Testing a bound from the variance for a cosine potential between two walls

(a) A particle on 0 < θ < π, with ψ = 0 at both ends, has H = −d²/dθ² + V with V = 2 cos θ + 9 cos 2θ (ħ²/2m = 1). E₀ is its lowest energy. Writing ψ = f(θ) sin θ turns H into −∇² + V on f, where ∇²f = f″ + 2f′ cot θ, with weight sin²θ, and V gains the constant 1. With c = cos θ ∈ [−1, 1] and the constant 1 included, V = 18c² + 2c − 8. The state f = 1 + c/2 has mean energy η and variance σ². Let C = η − σ. Prove or refute the claim E₀ ≥ C.
(b) As in (a), with V = 4 cos θ + 9 cos 2θ (which becomes 18c² + 4c − 8).

Bounds are rounded outwards (lower ones down, upper ones up), energy variances are rounded up, and in the proof C is rounded towards E₀. Gaps and percentages come from the rounded numbers as printed.

(a) For f = 1 + c/2, (H + 3)f = 9c³ + 19c² + c − 5. Averaging over the normalized measure, ⟨cⁿ⁺²⟩/⟨cⁿ⟩ = (n + 1)/(n + 4) and odd moments vanish, so ⟨c²⟩ = 1/4, ⟨c⁴⟩ = 1/8 and ⟨c⁶⟩ = 5/64. Then
  ‖f‖² = ⟨c²/4 + c + 1⟩ = 1/16 + 1 = 17/16
  (f, (H + 3)f) = ⟨9c⁴/2 + 37c³/2 + 39c²/2 − 3c/2 − 5⟩ = 9/16 + 39/8 − 5 = 7/16
  ‖(H + 3)f‖² = ⟨81c⁶ + 342c⁵ + 379c⁴ − 52c³ − 189c² − 10c + 25⟩ = 405/64 + 379/8 − 189/4 + 25 = 2013/64
so η = −3 + (7/16)/(17/16) = −44/17 and σ² = (2013/64)/(17/16) − (7/17)² < 29.5. Exactly, σ² = 34025/1156, so C = −44/17 − √(34025/1156) < −8.01. Some point of the spectrum lies within σ of η, but it need not be the lowest.

For real W(θ), integrating ‖f′ + Wf‖² by parts gives H = A†A + U, with A = d/dθ + W and U = V + div W − W², where div W = W′ + 2W cot θ. As A†A ≥ 0, E₀ ≥ inf U, and a number lies under U if the difference can be written with no negative term. With W = ac sin θ, U = a²c⁴ + (−a² + 4a + 18)c² + 2c − a − 8, and inf U is largest near a = −2.54. For W = −2c sin θ,
  div W = 2 − 8c² and W² = 4c² − 4c⁴
  U = 4c⁴ + 6c² + 2c − 6
  U + 37/6 = 4c⁴ + 6c² + 2c + 1/6 = 6(c + 1/6)² + 4c⁴ ≥ 0
so E₀ ≥ −37/6 > −6.17. That exceeds C, so the claim is true here.

Upper bound. The mean energy of any trial state is at least E₀. Take f = 1 − c/2, so that f′ = (1/2) sin θ. Averaging over the normalized measure, ⟨cⁿ⁺²⟩/⟨cⁿ⟩ = (n + 1)/(n + 4) and odd moments vanish, so ⟨c²⟩ = 1/4 and ⟨c⁴⟩ = 1/8. Then
  norm = ⟨c²/4 − c + 1⟩ = 1/16 + 1 = 17/16
  kinetic = ⟨−c²/4 + 1/4⟩ = −1/16 + 1/4 = 3/16
  potential = ⟨9c⁴/2 − 35c³/2 + 14c² + 10c − 8⟩ = 9/16 + 7/2 − 8 = −63/16
and E₀ ≤ (3/16 − 63/16)/(17/16) = −60/17 < −3.52.

A more flexible state does better. Take f = 1 − c/5 − c², so that f′ = (2c + 1/5) sin θ. With ⟨c⁶⟩ = 5/64 as well,
  norm = ⟨c⁴ + 2c³/5 − 49c²/25 − 2c/5 + 1⟩ = 1/8 − 49/100 + 1 = 127/200
  kinetic = ⟨−4c⁴ − 4c³/5 + 99c²/25 + 4c/5 + 1/25⟩ = −1/2 + 99/100 + 1/25 = 53/100
  potential = ⟨18c⁶ + 46c⁵/5 − 1062c⁴/25 − 358c³/25 + 822c²/25 + 26c/5 − 8⟩ = 45/32 − 531/100 + 411/50 − 8 = −2947/800
and E₀ ≤ (53/100 − 2947/800)/(127/200) = −2523/508 < −4.96.

So −6.17 ≤ E₀ ≤ −4.96, a gap of 30% of the zero-point energy (3.97). Numerically (uncertified) E₀ ≈ −5.081. On the same scale the lower bound misses it by 27%, and the upper bounds −3.52 and −4.96 by 39% and 3.0%. C ≈ −8.013 lies below the numerical E₀ by 74% of that scale. The next level is near 2.37, against η ≈ −2.59.

(b) For f = 1 + c/2, (H + 2)f = 9c³ + 20c² + 5c/2 − 6. Averaging over the normalized measure, ⟨cⁿ⁺²⟩/⟨cⁿ⟩ = (n + 1)/(n + 4) and odd moments vanish, so ⟨c²⟩ = 1/4, ⟨c⁴⟩ = 1/8 and ⟨c⁶⟩ = 5/64. Then
  ‖f‖² = ⟨c²/4 + c + 1⟩ = 1/16 + 1 = 17/16
  (f, (H + 2)f) = ⟨9c⁴/2 + 19c³ + 85c²/4 − c/2 − 6⟩ = 9/16 + 85/16 − 6 = −1/8
  ‖(H + 2)f‖² = ⟨81c⁶ + 360c⁵ + 445c⁴ − 8c³ − 935c²/4 − 30c + 36⟩ = 405/64 + 445/8 − 935/16 + 36 = 2529/64
so η = −2 + (−1/8)/(17/16) = −36/17 and σ² = (2529/64)/(17/16) − (2/17)² < 37.2. Exactly, σ² = 42977/1156, so C = −36/17 − √(42977/1156) < −8.21.

With W = ac sin θ, U = a²c⁴ + (−a² + 4a + 18)c² + 4c − a − 8, and inf U is largest near a = −2.20. For W = −2c sin θ,
  div W = 2 − 8c² and W² = 4c² − 4c⁴
  U = 4c⁴ + 6c² + 4c − 6
  U + 20/3 = 4c⁴ + 6c² + 4c + 2/3 = 6(c + 1/3)² + 4c⁴ ≥ 0
so E₀ ≥ −20/3 > −6.67. That exceeds C, so the claim is true here.

Upper bound. Take f = 1 − c/2, so that f′ = (1/2) sin θ. Averaging over the normalized measure, ⟨cⁿ⁺²⟩/⟨cⁿ⟩ = (n + 1)/(n + 4) and odd moments vanish, so ⟨c²⟩ = 1/4 and ⟨c⁴⟩ = 1/8. Then
  norm = ⟨c²/4 − c + 1⟩ = 1/16 + 1 = 17/16
  kinetic = ⟨−c²/4 + 1/4⟩ = −1/16 + 1/4 = 3/16
  potential = ⟨9c⁴/2 − 17c³ + 12c² + 12c − 8⟩ = 9/16 + 3 − 8 = −71/16
and E₀ ≤ (3/16 − 71/16)/(17/16) = −4.

A more flexible state does better. Take f = 1 − c/4 − c², so that f′ = (2c + 1/4) sin θ. With ⟨c⁶⟩ = 5/64 as well,
  norm = ⟨c⁴ + c³/2 − 31c²/16 − c/2 + 1⟩ = 1/8 − 31/64 + 1 = 41/64
  kinetic = ⟨−4c⁴ − c³ + 63c²/16 + c + 1/16⟩ = −1/2 + 63/64 + 1/16 = 35/64
  potential = ⟨18c⁶ + 13c⁵ − 327c⁴/8 − 83c³/4 + 63c²/2 + 8c − 8⟩ = 45/32 − 327/64 + 63/8 − 8 = −245/64
and E₀ ≤ (35/64 − 245/64)/(41/64) = −210/41 < −5.12.

So −6.67 ≤ E₀ ≤ −5.12, a gap of 39% of the zero-point energy (3.95). Numerically (uncertified) E₀ ≈ −5.268. On the same scale the lower bound misses it by 35%, and the upper bounds −4.00 and −5.12 by 32% and 3.7%. C ≈ −8.215 lies below the numerical E₀ by 75% of that scale. The next level is near 2.17, against η ≈ −2.12.